Casimir inequalities for the spin-1 Heisenberg tetramerized chain

Each cell n ∈ ℤ has spins aₙ, bₙ, cₙ and dₙ of length 1 (ħ = 1), and

H = Σₙ [2 (aₙ·bₙ + bₙ·cₙ + cₙ·dₙ) + dₙ·aₙ₊₁].

Bound the ground-state energy per cell, e, in exact rationals by adding angular momenta.

Bounds and percentage ranges are rounded outwards (lower ends down, upper ends up). The gap and percentages come from the printed bounds.

Averaged over n, let x = ⟨aₙ·bₙ + cₙ·dₙ⟩/2, y = ⟨bₙ·cₙ⟩ and z = ⟨dₙ·aₙ₊₁⟩, so that e = 4x + 2y + z. A block here is two groups of spins, with one coupling inside each and one between them. The pairs in a group of total length A add up to [A(A + 1) − Σs(s + 1)]/2, and groups of lengths A ≥ B have a scalar product in [−B(A + 1), AB]. A block's lowest level, averaged over its images under the lattice's symmetries, is a linear inequality on the means, and a linear program combines these.

Single bonds give x ≥ −2, y ≥ −2 and z ≥ −2, so e ≥ −8 − 4 − 2 = −14.

Blocks of three spins:
- b₁·(a₁ + c₁) ≥ −1×(2 + 1), so x + y ≥ −3 (the last optimum had −4).
- d₁·(c₁ + a₂) ≥ −1×(2 + 1), so x + z ≥ −3 (was −4).
Then e = x + 2(x + y) + (x + z) ≥ −2 − 6 − 3 = −11. An optimal point is x = −2, y = −1, z = −1. Such blocks of four, five or six gain nothing in x, y and z alone.

All two-group blocks of up to six among seven consecutive spins (ordered a₁, b₁, c₁, d₁, a₂, …), with 15 unknowns, stay at −11.

From above, take products of blocks in which two groups at full length are coupled to their least total spin. The projection theorem gives the moments, and a bond between blocks has their product. Periods of 1 and 2 cells were searched.
- Single spins, repeated every cell: point a₁, c₁ up and b₁, d₁ down. Then x = −1, y = −1 and z = −1, so e ≤ −7.
- Pairs, repeated every cell: couple a₁ with b₁ to a singlet, so that ⟨a₁·b₁⟩ = −2; likewise c₁ with d₁. Then x = −2, y = 0 and z = 0, so e ≤ −8.
- Up to five spins, repeated every cell: couple a₁ + c₁ (spin 2) with b₁ + d₁ (spin 2) to a singlet, so that, for example, ⟨a₁·b₁⟩ = −3/2. Then x = −3/2, y = −3/2 and z = 0, so e ≤ −9.

Numerically, locally translation-invariant density matrices on 7 spins certify e ≥ −10.019 (0.3 s for the best cluster tried), and a matrix-product state of bond dimension 32 certifies e ≤ −9.891 (0.9 s). The gap between the rational bounds −11 and −9 is 2.00, about 20% of |e| ≈ 9.891. By the numerical bounds, the rational lower bound's own error is 49 to 56% of that gap.

The matrix-product state has x = −1.506, y = −1.333 and z = −1.201 (uncertified). Its excess over −11 is the sum of each inequality's slack times its multiplier:

inequality | slack | multiplier | product
x ≥ −2 | 0.494 | 1 | 0.494
x + y ≥ −3 | 0.161 | 2 | 0.322
x + z ≥ −3 | 0.293 | 1 | 0.293

These products, from the rounded means, add up to 1.109.

With coupling J on the z bonds, e = 4x + 2y + Jz. The inequalities above give:

J | optimal x, y, z | e ≥
0 to 2 | −2, −1, −1 | −10 − J
2 to 8 | −1, −2, −2 | −8 − 2J